The mixture A₅B in a one-dimensional trap, with contact forces

Five bosons A of mass 2 and one particle B of mass 1 move in ℝ, each with p²/2m + ½mx² (ħ = ω = 1). A pair at distance r has V = δ(r) for AA and V = 4δ(r) for AB. E is the ground-state energy.

Bounds, including those on the pairs' levels, are rounded outwards (lower ones down, upper ones up). The gap and its percentage come from the printed numbers.

The total mass is 10 + 1 = 11. Post's identity makes H − 1/2 a sum of pair terms ½wp² + ½kr² + V, with k = mm′/11 and w = (m + m′)²/(11mm′). For gδ(r) the lowest level is η√(wk), where 2Γ(¾ − η/2)/Γ(¼ − η/2) = −γ and γ = g/(w³k)^¼.
pair | number | k | w | √(wk) | γ | η | level ≥
AA | 10 | 4/11 | 4/11 | 0.3636 | 2.750 | 1.1675 | 0.4245
AB | 5 | 2/11 | 9/22 | 0.2727 | 11.98 | 1.4091 | 0.3842
So E ≥ 0.5 + 10 × 0.4245 + 5 × 0.3842 = 6.6660.

The internal kinetic energy of A₅ can be reshared, since any normalized mix of pᵢ − P/N, pⱼ − P′/N′ and two species' relative momentum is conjugate to r, with P and P′ their total momenta. A share s from N bosons of total mass M gives like pairs w = 4s/M, and n unlike pairs √w = Σ√(s(N − 1)²/Mn) + √((M + M′)²/11MM′n). A gives 0.82 (was 10/11) to AA and 0.18 (was 1/11) to AB (10 ms to optimize).
pair | w, rounded down | √(wk) | γ | η | level ≥
AA | 0.82 × 2/5 ≥ 0.32800 | 0.34536 | 2.9712 | 1.18651 | 0.4097
AB | [√(0.18 × 8/25) + √(11/50)]² ≥ 0.50273 | 0.30233 | 10.26 | 1.39460 | 0.4216
Now E ≥ 0.5 + 10 × 0.4097 + 5 × 0.4216 = 6.7050.

From above take exp(−½Σar²), with a = 0.16 for AA and 0.026 for AB. A pair has ⟨r²⟩ = (1/2)R and ⟨δ⟩ = 1/√(πR), where R is its resistance in a network of conductances a. Modes within A have stiffness 5 × 0.16 + 1 × 0.026 = 0.826. Energies are rounded up.
pair | R | (1/4)a(1/m + 1/m′) | (1/4)kR | ⟨V⟩ | all such pairs
AA | 2/0.826 ≈ 2.4213 | 0.0400 | 0.2202 | 0.3626 | 6.2280
AB | (4/5)/0.826 + 1/0.1300 ≈ 8.661 | 0.0098 | 0.3937 | 0.7669 | 5.8520
With the centre of mass, E ≤ 12.5800.

So 6.7050 ≤ E ≤ 12.5800. The gap 5.8750 is 79% of the trial state's Σ|⟨V⟩| = 7.46, and resharing gained little. Gaussians of the unrounded widths overshoot the reshared levels by totals of 2.0697 for AA and 3.7675 for AB, leaving 0.0378 for the trial state's extra kinetic energy and rounding.

Changing only AB gives:
V for AB | A's share to AB | Post | reshared | upper
−4δ(r) | 0.983 | −93.031 | −36.464 | −7.615
2δ(r) | 0.14 | 6.553 | 6.567 | 10.458
8δ(r) | 0.21 | 6.727 | 6.785 | 15.973